Uncertainty principles compared for a quartic-plus-sextic potential in three dimensions

(a) A particle in three dimensions has H = −∇² + V with V = 9r⁶ + r⁴/4 (ħ²/2m = 1). E₀ is its lowest energy. Find which inequalities for the kinetic energy T bound E₀, and how well.
(b) As in (a), with V = 9r⁶ + r⁴.
(c) As in (a), with V = 9r⁶ + 9r⁴.

Bounds are rounded outwards (lower ones down, upper ones up). Gaps and percentages come from the rounded numbers as printed.

(a) The ground state has no node, so work among radial states. Here ∇²ψ = ψ″ + 2ψ′/r, with weight r².

The radial field r^q has divergence (q + 2)r^(q − 1), so Cauchy–Schwarz gives 4T⟨r^(2q)⟩ ≥ (q + 2)²⟨r^(q − 1)⟩². The power means ⟨r^k⟩^(1/k) grow with k.

Hardy, q = −1. T ≥ (1/4)⟨1/r²⟩, so H ≥ U = 9r⁶ + r⁴/4 + 1/(4r²), and
  r²(U − 13/12) = 9r⁸ + r⁶/4 − 13r²/12 + 1/4 = (r² − 1/3)²(9r⁴ + 25r²/4 + 1/6) + 3(r² − 5/18)² ≥ 0
gives E₀ ≥ 13/12 > 1.083.

Coulomb, q = 0. With s = 1/⟨1/r⟩, T ≥ 1/s², while ⟨r⁶⟩ ≥ s⁶ and ⟨r⁴⟩ ≥ s⁴. So ⟨H⟩ ≥ F = 9s⁶ + s⁴/4 + 1/s², and
  s²(F − 37/12) = 9s⁸ + s⁶/4 − 37s²/12 + 1 = 9(s⁴ + s²/72 − 1/5)² + (8281/2304)(s² − 192/455)² + 47s⁴/11520 ≥ 0
gives E₀ ≥ 37/12 > 3.083.

Heisenberg, q = 1. With s = √⟨r²⟩, T ≥ 9/(4s²), while ⟨r⁶⟩ ≥ s⁶ and ⟨r⁴⟩ ≥ s⁴. So ⟨H⟩ ≥ F = 9s⁶ + s⁴/4 + 9/(4s²), and
  s²(F − 45/8) = 9s⁸ + s⁶/4 − 45s²/8 + 9/4 = 9(s⁴ + s²/72 − 3/10)² + (1369/256)(s² − 96/185)² + 583s⁴/11520 ≥ 0
gives E₀ ≥ 45/8 = 5.625.

Upper bound. The mean energy of any trial state is at least E₀. The state ψ = e^(−ar²/2) has ⟨rⁿ⁺²⟩/⟨rⁿ⟩ = (n + 3)/(2a), and kinetic energy 3a/2. So ⟨H⟩ = 3a/2 + 945/(8a³) + 15/(16a²), which has a minimum near a = 3.94, and a = 4 gives E₀ ≤ 6 + 945/512 + 15/256 = 4047/512 < 7.905.

A more flexible state does better. Take ψ = (1 + 3r²)φ with φ = e^(−3r²), so that ψ′/φ = −18r³. Averaging over the normalized φ², ⟨rⁿ⁺²⟩/⟨rⁿ⟩ = (n + 3)/12, so ⟨r²⟩ = 1/4, ⟨r⁴⟩ = 5/48, ⟨r⁶⟩ = 35/576, ⟨r⁸⟩ = 35/768 and ⟨r¹⁰⟩ = 385/9216. Then
  norm = ⟨9r⁴ + 6r² + 1⟩ = 15/16 + 3/2 + 1 = 55/16
  kinetic = ⟨324r⁶⟩ = 315/16
  potential = ⟨81r¹⁰ + 225r⁸/4 + 21r⁶/2 + r⁴/4⟩ = 3465/1024 + 2625/1024 + 245/384 + 5/192 = 3385/512
and E₀ ≤ (315/16 + 3385/512)/(55/16) = 2693/352 < 7.651.

So 5.625 ≤ E₀ ≤ 7.651, a gap of 27% of the zero-point energy. Numerically (uncertified) E₀ ≈ 7.5791. On the same scale the lower bounds 1.083, 3.083 and 5.625 miss it by 86%, 59% and 26%, and the upper bounds 7.905 and 7.651 by 4.3% and 0.95%.

(b) Hardy, q = −1. T ≥ (1/4)⟨1/r²⟩, so H ≥ U = 9r⁶ + r⁴ + 1/(4r²), and
  r²(U − 9/8) = 9r⁸ + r⁶ − 9r²/8 + 1/4 = (r² − 1/4)²(9r⁴ + 11r²/2 + 31/80) + (9/5)(r² − 17/48)² ≥ 0
gives E₀ ≥ 9/8 = 1.125.

Coulomb, q = 0. With s = 1/⟨1/r⟩, T ≥ 1/s², while ⟨r⁶⟩ ≥ s⁶ and ⟨r⁴⟩ ≥ s⁴. So ⟨H⟩ ≥ F = 9s⁶ + s⁴ + 1/s², and
  s²(F − 16/5) = 9s⁸ + s⁶ − 16s²/5 + 1 = (s² − 2/5)²(9s⁴ + 41s²/5 + 476/225) + (676/225)(s² − 61/130)² ≥ 0
gives E₀ ≥ 16/5 = 3.2.

Heisenberg, q = 1. With s = √⟨r²⟩, T ≥ 9/(4s²), while ⟨r⁶⟩ ≥ s⁶ and ⟨r⁴⟩ ≥ s⁴. So ⟨H⟩ ≥ F = 9s⁶ + s⁴ + 9/(4s²), and
  s²(F − 35/6) = 9s⁸ + s⁶ − 35s²/6 + 9/4 = (s² − 1/2)²(9s⁴ + 10s² + 11/3) + (49/12)(s² − 4/7)² ≥ 0
gives E₀ ≥ 35/6 > 5.833.

Upper bound. The state ψ = e^(−ar²/2) has ⟨rⁿ⁺²⟩/⟨rⁿ⟩ = (n + 3)/(2a), and kinetic energy 3a/2. So ⟨H⟩ = 3a/2 + 945/(8a³) + 15/(4a²), which has a minimum near a = 4.00, and a = 4 gives E₀ ≤ 6 + 945/512 + 15/64 = 4137/512 < 8.081.

A more flexible state does better. Take ψ = (1 + 12r²/5)φ with φ = e^(−3r²), so that ψ′/φ = −72r³/5 − 6r/5. Averaging over the normalized φ², ⟨rⁿ⁺²⟩/⟨rⁿ⟩ = (n + 3)/12, so ⟨r²⟩ = 1/4, ⟨r⁴⟩ = 5/48, ⟨r⁶⟩ = 35/576, ⟨r⁸⟩ = 35/768 and ⟨r¹⁰⟩ = 385/9216. Then
  norm = ⟨144r⁴/25 + 24r²/5 + 1⟩ = 3/5 + 6/5 + 1 = 14/5
  kinetic = ⟨5184r⁶/25 + 864r⁴/25 + 36r²/25⟩ = 63/5 + 18/5 + 9/25 = 414/25
  potential = ⟨1296r¹⁰/25 + 1224r⁸/25 + 69r⁶/5 + r⁴⟩ = 693/320 + 357/160 + 161/192 + 5/48 = 2563/480
and E₀ ≤ (414/25 + 2563/480)/(14/5) = 52559/6720 < 7.822.

So 5.833 ≤ E₀ ≤ 7.822, a gap of 26% of the zero-point energy. Numerically (uncertified) E₀ ≈ 7.7680. On the same scale the lower bounds 1.125, 3.200 and 5.833 miss it by 86%, 59% and 25%, and the upper bounds 8.081 and 7.822 by 4.0% and 0.70%.

(c) Hardy, q = −1. T ≥ (1/4)⟨1/r²⟩, so H ≥ U = 9r⁶ + 9r⁴ + 1/(4r²), and
  r²(U − 13/8) = 9r⁸ + 9r⁶ − 13r²/8 + 1/4 = (r² − 1/4)²(9r⁴ + 27r²/2 + 19/16) + 5(r² − 3/16)² ≥ 0
gives E₀ ≥ 13/8 > 1.62.

Coulomb, q = 0. With s = 1/⟨1/r⟩, T ≥ 1/s², while ⟨r⁶⟩ ≥ s⁶ and ⟨r⁴⟩ ≥ s⁴. So ⟨H⟩ ≥ F = 9s⁶ + 9s⁴ + 1/s², and
  s²(F − 13/3) = 9s⁸ + 9s⁶ − 13s²/3 + 1 = (s² − 1/3)²(9s⁴ + 15s² + 9) ≥ 0
gives E₀ ≥ 13/3 > 4.33.

Heisenberg, q = 1. With s = √⟨r²⟩, T ≥ 9/(4s²), while ⟨r⁶⟩ ≥ s⁶ and ⟨r⁴⟩ ≥ s⁴. So ⟨H⟩ ≥ F = 9s⁶ + 9s⁴ + 9/(4s²), and
  s²(F − 38/5) = 9s⁸ + 9s⁶ − 38s²/5 + 9/4 = 9(s⁴ + s²/2 − 2/5)² + (99/20)(s² − 40/99)² + 19/9900 ≥ 0
gives E₀ ≥ 38/5 = 7.6.

Upper bound. The state ψ = e^(−ar²/2) has ⟨rⁿ⁺²⟩/⟨rⁿ⟩ = (n + 3)/(2a), and kinetic energy 3a/2. So ⟨H⟩ = 3a/2 + 945/(8a³) + 135/(4a²), which has a minimum near a = 4.59, and a = 5 gives E₀ ≤ 15/2 + 189/200 + 27/20 = 1959/200 < 9.80.

A more flexible state does better. Take ψ = (1 + 9r²/4)φ with φ = e^(−27r²/8), so that ψ′/φ = −243r³/16 − 9r/4. Averaging over the normalized φ², ⟨rⁿ⁺²⟩/⟨rⁿ⟩ = 2(n + 3)/27, so ⟨r²⟩ = 2/9, ⟨r⁴⟩ = 20/243, ⟨r⁶⟩ = 280/6561, ⟨r⁸⟩ = 560/19683 and ⟨r¹⁰⟩ = 12320/531441. Then
  norm = ⟨81r⁴/16 + 9r²/2 + 1⟩ = 5/12 + 1 + 1 = 29/12
  kinetic = ⟨59049r⁶/256 + 2187r⁴/32 + 81r²/16⟩ = 315/32 + 45/8 + 9/8 = 531/32
  potential = ⟨729r¹⁰/16 + 1377r⁸/16 + 99r⁶/2 + 9r⁴⟩ = 770/729 + 595/243 + 1540/729 + 20/27 = 515/81
and E₀ ≤ (531/32 + 515/81)/(29/12) = 59491/6264 < 9.50.

So 7.60 ≤ E₀ ≤ 9.50, a gap of 20% of the zero-point energy. Numerically (uncertified) E₀ ≈ 9.460. On the same scale the lower bounds 1.62, 4.33 and 7.60 miss it by 83%, 54% and 20%, and the upper bounds 9.80 and 9.50 by 3.6% and 0.42%.